Eight neutrons in the 0k17/2 shell with a Gaussian force: bounds on the lowest I = 4 level

Eight neutrons occupy one j = 17/2 orbit, a finite basis of 18 states. In MeV,
H = −2 n₀ − 1.86 n₂ − 1.6 n₄ − 1.32 n₆ − 1.1 n₈ − 0.95 n₁₀ − 0.89 n₁₂ − 0.94 n₁₄ − 1.24 n₁₆,
where n_J counts the pairs of angular momentum J = 0, 2, …, 16. The pair energies come, scaled and rounded, from an attraction ∝ exp(−r²/μ²) that is the same in all partial waves, with μ = 2 in units of the oscillator length. Bound E, the lowest of the 51 levels with total spin I = 4.

Bounds are rounded outwards (lower ones down, upper ones up), and the certificate's collected terms down. Gaps and percentages come from the printed numbers.

⟨H⟩ depends only on the mean n_J ≥ 0, so minimizing it under any conditions that every state obeys bounds E from below. There are 8·7/2 = 28 pairs, so E ≥ 28·(−2) = −56. Written as a sum over pairs, I² fixes X = 6 n₂ + 20 n₄ + 42 n₆ + 72 n₈ + 110 n₁₀ + 156 n₁₂ + 210 n₁₄ + 272 n₁₆ at I(I + 1) + 8·6·j(j + 1) = 20 + 3876 = 3896. These sum rules give −45.115, at n₀ = 465/34 and n₁₆ = 487/34.

The square of the rank-k multipole operator (k = 2, …, 17) can't be negative. Recoupled into pairs, it is G_k = 8 + 2 Σ R_k(J) n_J ≥ 0, with R_k(J) = −18{17/2 17/2 J; 17/2 17/2 k} (a 6j symbol). With v particles unpaired (the seniority), the quasi-spin Casimir gives n₀ = (8 − v)(12 − v)/36. The levels divide into 1 with v = 2, 6 with v = 4, 19 with v = 6 and 25 with v = 8, so n₀ ≤ 5/3.

Of these 17 inequalities the minimum violates nine. Each step imposes the violated one that raises the bound most. Only the closest runners-up are named, and bounds come from the unrounded minima.
1. G₃ = 8 − (9044 n₀ + 7091 n₂ + 3241 n₄ − 994 n₆ − 3766 n₈ − 3595 n₁₀ − 329 n₁₂ + 3640 n₁₄ + 1904 n₁₆)/4522 is −25.4 there. Imposing G₃ ≥ 0 gives E ≥ −37.887, at n₀ ≈ 2.814, n₆ ≈ 12.846 and n₁₆ ≈ 12.340. In its place, G₁₇ (which was −19) would give −39.061, G₅ (which was −33) would give −40.342 and G₇ (which was −26) would give −42.974.
2. G₄ = 8 + (14212 n₀ + 9229 n₂ + 763 n₄ − 5474 n₆ − 5126 n₈ + 935 n₁₀ + 5489 n₁₂ + 440 n₁₄ − 6256 n₁₆)/7106 is −7.13 there. Imposing G₄ ≥ 0 gives E ≥ −37.796, at n₀ ≈ 5.22, n₆ ≈ 2.98, n₈ ≈ 8.08 and n₁₆ ≈ 11.73. In its place, G₉ (which was −7.3) would give −37.853, G₇ (which was −5.2) would give −37.853 and G₁₅ (which was −5.7) would give −37.858.
3. G₅ ≈ 8 − 2 n₀ − 0.983 n₂ + 0.4206 n₄ + 0.8345 n₆ + 0.0042 n₈ − 0.7209 n₁₀ − 0.0181 n₁₂ + 0.707 n₁₄ − 0.9303 n₁₆ is −10.8 there. Imposing G₅ ≥ 0 gives E ≥ −36.792, at n₄ ≈ 10.19, n₆ ≈ 1.29, n₁₀ ≈ 4.43, n₁₂ ≈ 1.18 and n₁₆ ≈ 10.90. In its place, G₁₇ (which was −3.2) would give −37.207.
4. G₆ ≈ 8 + 2 n₀ + 0.6347 n₂ − 0.7703 n₄ − 0.4437 n₆ + 0.6201 n₈ + 0.2212 n₁₀ − 0.6705 n₁₂ + 0.518 n₁₄ − 0.7248 n₁₆ is −8.1 there. Imposing G₆ ≥ 0 gives E ≥ −36.623, at n₀ ≈ 3.217, n₆ ≈ 10.246, n₈ ≈ 0.09095, n₁₀ ≈ 0.3531, n₁₂ ≈ 3.561 and n₁₆ ≈ 10.532. In its place, G₁₆ (which was −2.1) would give −36.754.
5. G₇ ≈ 8 − 2 n₀ − 0.2706 n₂ + 0.8762 n₄ − 0.1587 n₆ − 0.5775 n₈ + 0.556 n₁₀ − 0.1241 n₁₂ − 0.1484 n₁₄ − 0.4522 n₁₆ is −5.12 there. Imposing G₇ ≥ 0 gives E ≥ −36.527, at n₀ ≈ 2.045, n₄ ≈ 4.491, n₆ ≈ 4.071, n₈ ≈ 3.631, n₁₂ ≈ 2.865, n₁₄ ≈ 0.5975 and n₁₆ ≈ 10.299. In its place, G₁₇ (which was −0.32) would give −36.564.
6. Imposing n₀ ≤ 5/3 gives E ≥ −36.527, at n₀ = 5/3, n₂ ≈ 0.769, n₄ ≈ 3.86, n₆ ≈ 4.40, n₈ ≈ 3.54, n₁₂ ≈ 2.88, n₁₄ ≈ 0.591 and n₁₆ ≈ 10.30. In its place, G₁₁ (which was −0.50) would give −36.527.
Now all 17 hold. For a certificate, subtract the conditions with rounded multipliers, collect terms, and give all 28 pairs the lowest coefficient:
H ≥ H − 0.3343 G₃ − 0.2081 G₄ − 0.1914 G₅ − 0.07802 G₆ − 0.01978 G₇ − 0.001376 (5/3 − n₀) − 0.002968 (X − 3896)
≥ 4.90823 − 1.47991 n₀ − 1.47989 n₂ − 1.47985 n₄ − 1.47979 n₆ − 1.47976 n₈ − 1.45991 n₁₀ − 1.47985 n₁₂ − 1.47986 n₁₄ − 1.47978 n₁₆
≥ 4.90823 − 28·1.47991 ≥ −36.530. The unrounded certificate, which isn't printed, proves the stronger −36.527.
Leaving out one group at a time, the linear program falls to −43.461 without the odd-rank G_k, to −37.849 without the even-rank G_k and by just 0.0004 (before rounding) without seniority.

Trial states in this sector bound E from above. The one of seniority 2, with n_J ≈ 1.67, 1.08, 2.03, 1.95, 2.58, 3.75, 4.98, 5.12, 4.84, gives E ≤ −32.814. One of greatest G₂, with n_J ≈ 0.61, 1.83, 2.96, 3.23, 3.15, 2.65, 2.52, 3.69, 7.37, gives E ≤ −34.441. The best I = 4 vector in 1,430 determinants (50 ms), with n_J ≈ 0.67, 1.88, 2.86, 3.18, 3.11, 2.68, 2.57, 3.72, 7.33, gives E ≤ −34.454. The best vector's excess of 2.076 MeV over −36.530 comes from the certificate's terms (multiplier times value in the unrounded state), led by 0.2081·3.51 for G₄ (35%), 0.1914·2.51 for G₅ (23%), 0.3343·1.18 for G₃ (19%), 0.07802·4.33 for G₆ (16%) and 0.01978·3.65 for G₇ (3%).

For O of the form a†a†a† (T1) or a†a†a (T2), the three-body terms of O†O + OO† ≥ 0 cancel, which leaves 46 matrix conditions on the n_J, of size ≤ 9. Step 6 violates 30, above all T2 at rank 11/2. That one implies 15 n₀ + 19 n₂ + 16 n₄ + 12 n₆ + 20 n₈ + 17 n₁₀ + 6 n₁₂ + 85 n₁₄ − 67 n₁₆ ≥ 0, where step 6 has −398, and this cut alone gives −35.888. With all 46, a minimum (uncertified) has n_J ≈ 1.59, 0.43, 3.80, 2.98, 3.19, 2.50, 2.26, 3.60, 7.64.
conditions | E ≥ | gap | time
sum rules | −45.115 | 357% | <1 ms
linear program | −36.527 | 69% | 2 ms
+ T1 | −35.133 | 23% | 40 ms
+ T2 | −34.760 | 10% | 90 ms
Gaps to the upper bound are shares of the 2.988 MeV of binding below −31.466, the mean energy of all states. So −34.760 ≤ E ≤ −34.454 MeV, with the lower bound from the T2 row, whose own certificate isn't printed.

Nearby spins have these numbers of levels, two lower bounds and upper bound.
I | levels | linear program | + T1, T2 | E ≤
0 | 12 | −36.587 | −34.805 | −34.588
1 | 10 | −36.578 | −34.778 | −32.750
2 | 32 | −36.568 | −34.792 | −34.532
3 | 30 | −36.549 | −34.768 | −33.974
4 | 51 | −36.527 | −34.760 | −34.454
5 | 48 | −36.496 | −34.728 | −33.863
6 | 66 | −36.461 | −34.708 | −34.357
7 | 61 | −36.419 | −34.668 | −33.797
The ground state lies at or below −34.588. Run on all 40 possible spins, listed or not, the linear program leaves I ≤ 25 for it, the least bound among the rest being −34.502 at I = 26. Adding T1 and T2 leaves I ≤ 8, the least bound among the rest being −34.582 at I = 9.